Bottom of the lowest band, from local energies, in a body-centred tetragonal lattice with space group I4/mcm

A particle in the infinite continuum has H = −∇² + V, where

V = −6 C₁
C₁ = sin 2x sin y cos z − sin x sin 2y cos z

The coordinates are the phases bᵢ·r of the conventional cell's reciprocal basis, so ∇² = ∂x² + ∂y² + 1.5∂z², with energies in units of ħ²b₁²/2m. Reciprocal vectors G = (h, j, l) have integer entries with h + j + l even, and |G|² = h² + j² + 1.5l². Bound the least energy E₀, which is measured from V's mean.

Bounds are rounded outwards (lower ones down, upper ones up). Percentages come from the printed numbers.

Term by term V ≥ −(6×2) = −12, and subdividing the cell proves V ≥ v = −9.24. To improve on E₀ ≥ −9.24, write H = (∇ + ∇S)†·(∇ + ∇S) + ε, with S real and periodic. Here ε = V + ∇²S − |∇S|² is the local energy of exp(−S). The first term is nonnegative and annihilates exp(−S), so min ε ≤ E₀ ≤ max ε (Barta).

Build S from C₁. Each symmetrized wave C below has −∇²C = tC, so its coefficient in ∇Cᵢ·∇Cⱼ is that in CᵢCⱼ times (tᵢ + tⱼ − t)/2.

wave | t | size at most
C₁ | 6.5 | 2
C₂ = cos x cos y | 2 | 1
C₃ = cos 2x + cos 2y | 4 | 2
C₄ = cos 2z | 6 | 1
C₅ = cos x cos y cos 2z | 8 | 1
C₆ = cos 3x cos y + cos x cos 3y | 10 | 2
C₇ = cos 2x cos 2z + cos 2y cos 2z | 10 | 2
C₈ = cos 4x + cos 4y | 16 | 2
C₉ = cos 3x cos y cos 2z + cos x cos 3y cos 2z | 16 | 2
C₁₀ = cos 3x cos 3y | 18 | 1
C₁₁ = cos 4x cos 2y + cos 2x cos 4y | 20 | 2
C₁₂ = cos 4x cos 2z + cos 4y cos 2z | 22 | 2
C₁₃ = cos 3x cos 3y cos 2z | 24 | 1
C₁₄ = cos 4x cos 2y cos 2z + cos 2x cos 4y cos 2z | 26 | 2

C₁² = 1/4 − (1/4) C₂ − (1/8) C₃ + (1/4) C₄ − (1/4) C₅ + (1/4) C₆ − (1/8) C₇ − (1/8) C₈ + (1/4) C₉ − (1/4) C₁₀ + (1/8) C₁₁ − (1/8) C₁₂ − (1/4) C₁₃ + (1/8) C₁₄, so |∇C₁|² = 13/8 − (11/8) C₂ − (9/16) C₃ + (7/8) C₄ − (5/8) C₅ + (3/8) C₆ − (3/16) C₇ + (3/16) C₈ − (3/8) C₉ + (5/8) C₁₀ − (7/16) C₁₁ + (9/16) C₁₂ + (11/8) C₁₃ − (13/16) C₁₄

For S = s₁C₁, ε has mean −1.625 s₁², and its terms include C₁ times −6 − 6.5 s₁.

The coefficient −12/13 would make ∇²S cancel V. Tuned for a term-by-term estimate, S = −0.48 C₁ gives
ε = −0.3744 − 2.88 C₁ + 0.3168 C₂ + 0.1296 C₃ − 0.2016 C₄ + 0.144 C₅ − 0.0864 C₆ + 0.0432 C₇ − 0.0432 C₈ + 0.0864 C₉ − 0.144 C₁₀ + 0.1008 C₁₁ − 0.1296 C₁₂ − 0.3168 C₁₃ + 0.1872 C₁₄.
The waves add up to at most 8.496 in size, so E₀ ≥ −8.88.

Tuned for the true minimum, S = −0.59 C₁ gives
ε = −0.5656625 − 2.165 C₁ + 0.4786375 C₂ + 0.19580625 C₃ − 0.3045875 C₄ + 0.2175625 C₅ − 0.1305375 C₆ + 0.06526875 C₇ − 0.06526875 C₈ + 0.1305375 C₉ − 0.2175625 C₁₀ + 0.15229375 C₁₁ − 0.19580625 C₁₂ − 0.4786375 C₁₃ + 0.28283125 C₁₄.
Subdivision proves −3.76 ≤ ε ≤ 3.4 everywhere.

Since min ε is concave in S, it can be maximized numerically, and then proved by subdivision. The listed waves join S in order of their terms' sizes in the last ε above. The shortfall is measured from the upper end of −1.691 ≤ E₀ ≤ −1.690, which Ritz's method and a Schur complement give in 680 fully symmetric functions (the ground state is positive, so it has that symmetry).

waves in S | rounded coefficient of C₁ | E₀ ≥ | relative shortfall | time
C₁ | −0.59 | −3.76 | 122% | 88 ms
+ C₂, C₁₄ | −0.71 | −3.13 | 85% | 1.2 s
+ C₃, C₁₂, C₁₃ | −0.77 | −2.67 | 58% | 2.7 s
+ C₄, C₅, C₆, C₇, C₈, C₉, C₁₀, C₁₁ | −0.79 | −2.23 | 32% | 0.9 s
+ 14 more from the previous row's ε | −0.87 | −1.89 | 12% | 1.5 s

Add one wave to C₁ and optimize again, for six of the 13 others. C₂ with a rounded coefficient of −0.11 gives E₀ ≥ −3.69 (removing 3.4% of the shortfall), C₃ with 0.019 gives −3.57 (9.2%), C₄ with −0.089 gives −3.29 (23%), C₁₂ with −0.0097 gives −3.49 (13%), C₁₃ with 0.012 gives −3.70 (2.9%) and C₁₄ with 0.026 gives −3.13 (30%).

Second-order perturbation theory gives −6²×(1/4)/6.5 ≈ −1.385, which is provably too high, by about 18% of |E₀|.